Eight strictly correlated electrons in a dome-shaped dot with a Gaussian core

In the continuous plane, eight electrons have a density ρ that is the sum of a part ∝ exp(−r²), holding 1, and a part ∝ (1 − r²/36)² for r < 6, holding 7. Pairs at distance d repel with w = 1/d − 1/√(d² + 4). V is the least mean repulsion of any plan, a joint distribution of the 8 positions with density ρ.

Bounds on V are rounded outwards (lower ones down, upper ones up), and percentages come from the printed numbers unless stated otherwise.

A first bound uses only ∫r²ρ = 1·1 + 7·9 = 64. As Σ_{i<j} d² = 8Σ|r_i|² − |Σr_i|², the mean d² of the 28 pairs is at most (2/7)·64 ≈ 18.3, and since w is falling and convex in d², V is at least 28 times w at that d²: V ≥ 0.61.

Upper bounds. The mean number N(r) within r is 1, 2, … at r = 0.891, 1.43, 1.97, 2.48, 2.98, 3.51, 4.14. Cut ρ into 1600 thin annuli of equal weight, deal them into 200 equally likely configurations, optimize each one's angles and rotate it at random. Placing electrons at N(r) = t, 1 + t, 2 + t, … for 0 < t < 1 gives V ≤ 1.5307, the zigzag t, 2 − t, 2 + t, 4 − t, 4 + t, … gives 1.4889, and annealing the deal gives 1.4804 (6 s).

Lower bounds. Suppose w ≥ g = u(r) + u(r′) + Σ_{l≤L} K_l(r, r′) cos lθ at all radii and mutual angles θ, where each kernel K_l is positive semidefinite. Summed over all pairs and self-pairs, its term is a sum of squared multipole moments, which average at least those of ρ (zero for l > 0). So V ≥ 7∫ρu + ½∬ρρK₀ − ½Σ∫ρK_l(r, r). A semidefinite program finds g in 18 radial splines, and interval arithmetic checks it everywhere, lowering it slightly where needed. Gaps to the best plan are relative to its repulsion:
L | unknowns | V ≥ | gap | time | g at r = r′ = 2.5
0 | 171 | 0.8189 | 45% | 4 s | 0.0143
1 | 342 | 1.2677 | 14% | 5 s | 0.0349 + 0.0306 cos θ
2 | 513 | 1.4244 | 3.8% | 5 s | 0.0560 + 0.0630 cos θ + 0.0213 cos 2θ
3 | 684 | 1.4714 | 0.61% | 6 s | 0.0708 + 0.0856 cos θ + 0.0367 cos 2θ + 0.0107 cos 3θ
4 | 855 | 1.4749 | 0.37% | 9 s | 0.0753 + 0.0926 cos θ + 0.0422 cos 2θ + 0.0142 cos 3θ + 0.0022 cos 4θ
6 | 1197 | 1.4753 | 0.34% | 11 s | 0.0748 + 0.0921 cos θ + 0.0417 cos 2θ + 0.0139 cos 3θ + 0.0018 cos 4θ + 0.0001 cos 5θ + 0.0001 cos 6θ
8 | 1539 | 1.4761 | 0.29% | 13 s | 0.0744 + 0.0911 cos θ + 0.0405 cos 2θ + 0.0139 cos 3θ + 0.0018 cos 4θ + 0.0002 cos 5θ + 0.0001 cos 6θ + 0.0005 cos 7θ + 0.0001 cos 8θ
12 | 2223 | no gain | 0.29% | 25 s | 0.0743 + 0.0909 cos θ + 0.0403 cos 2θ + 0.0137 cos 3θ + 0.0017 cos 4θ + 0.0002 cos 5θ + 0.0001 cos 6θ + 0.0005 cos 7θ + 0.0001 cos 8θ
Terms of g under 0.00005 in size are left out.

So 1.4761 ≤ V ≤ 1.4804. What follows is uncertified. In the best plan, multipole fluctuations account for 4% of the unrounded gap (l = 0), 18% (l = 1), 9% (l = 2), 3% (l = 3), 3% (l = 4) and 3% (l = 7). The rest is any other l, w − g on the plan's pairs, and discretization.

The bound's derivative approximates the Kantorovich potential v = δV/δρ; a trap −v would balance the repulsion. The last three columns are averages over the best plan, for an electron at r and for the count within r:
r | N(r) | ρ | v − v(5) | outward force | distance to nearest neighbour | count's variance
0.36 | 0.20 | 0.46 | 0.950 | 0.18 | 1.8 | 0.16
0.66 | 0.60 | 0.39 | 0.881 | 0.29 | 1.7 | 0.24
1.1 | 1.38 | 0.27 | 0.744 | 0.35 | 1.7 | 0.24
1.5 | 2.13 | 0.20 | 0.609 | 0.34 | 1.9 | 0.39
1.9 | 2.87 | 0.16 | 0.483 | 0.30 | 2.0 | 0.13
2.3 | 3.65 | 0.14 | 0.372 | 0.25 | 2.3 | 0.24
2.7 | 4.45 | 0.12 | 0.279 | 0.21 | 2.4 | 0.70
3 | 5.05 | 0.10 | 0.220 | 0.18 | 2.5 | 0.80
3.4 | 5.81 | 0.086 | 0.154 | 0.15 | 2.7 | 0.17
3.9 | 6.65 | 0.062 | 0.0903 | 0.11 | 3.0 | 0.57
4.5 | 7.41 | 0.036 | 0.0339 | 0.076 | 3.4 | 0.68
5 | 7.80 | 0.017 | 0 | 0.057 | 3.8 | 0.32

How closely the rounded series for g follow w at r = r′ = 2.5:
θ | w | L = 1 | L = 2 | L = 4 | L = 12
15° | 1.0569 | 0.0645 | 0.1353 | 0.2124 | 0.2074
30° | 0.3530 | 0.0614 | 0.1212 | 0.1755 | 0.1716
45° | 0.1613 | 0.0565 | 0.1005 | 0.1285 | 0.1275
60° | 0.0877 | 0.0502 | 0.0769 | 0.0852 | 0.0855
75° | 0.0540 | 0.0428 | 0.0539 | 0.0538 | 0.0537
90° | 0.0367 | 0.0349 | 0.0347 | 0.0353 | 0.0357
105° | 0.0270 | 0.0270 | 0.0212 | 0.0259 | 0.0266
120° | 0.0213 | 0.0196 | 0.0139 | 0.0210 | 0.0213
150° | 0.0158 | 0.0084 | 0.0121 | 0.0151 | 0.0153
180° | 0.0143 | 0.0043 | 0.0143 | 0.0129 | 0.0112

Each program's dual is a relaxed pair distribution. In any plan 8 + 2⟨Σ_{i<j} cos lθ⟩ is a mean square, but these distributions need to keep it nonnegative only for l ≤ L:
l | L = 1 | L = 2 | L = 4 | L = 12 | plan
1 | 0.7 | 0.1 | 0.1 | 0.1 | 0.1
2 | −42 | 2.3 | 1.4 | 1.6 | 2.1
3 | 26 | −29 | 3 | 2.9 | 2.1
4 | 46 | 32 | 1.7 | 1.5 | 0.4
5 | −17 | 3 | 13 | 15 | 9
6 | −15 | 25 | 19 | 17 | 19

Some of the plan's configurations, as radii and angles from the outermost, with their repulsion before rounding:
5.0 at 0°, 4.9 at 75°, 2.6 at 183°, 2.6 at 249°, 2.0 at 316°, 1.9 at 116°, 1.6 at 35°, 0.26 at 222°: repulsion 1.44
4.6 at 0°, 4.3 at 68°, 2.8 at 243°, 2.8 at 177°, 2.2 at 308°, 1.8 at 113°, 1.3 at 27°, 0.45 at 222°: repulsion 1.48
4.2 at 0°, 3.9 at 67°, 3.1 at 240°, 3.0 at 176°, 2.2 at 304°, 1.7 at 114°, 1.1 at 23°, 0.59 at 221°: repulsion 1.49
4.1 at 0°, 3.6 at 67°, 3.4 at 235°, 3.1 at 170°, 2.4 at 299°, 1.5 at 113°, 1.1 at 14°, 0.72 at 225°: repulsion 1.50
3.9 at 0°, 3.6 at 126°, 3.4 at 294°, 3.2 at 192°, 2.4 at 63°, 1.4 at 245°, 0.96 at 349°, 0.84 at 135°: repulsion 1.50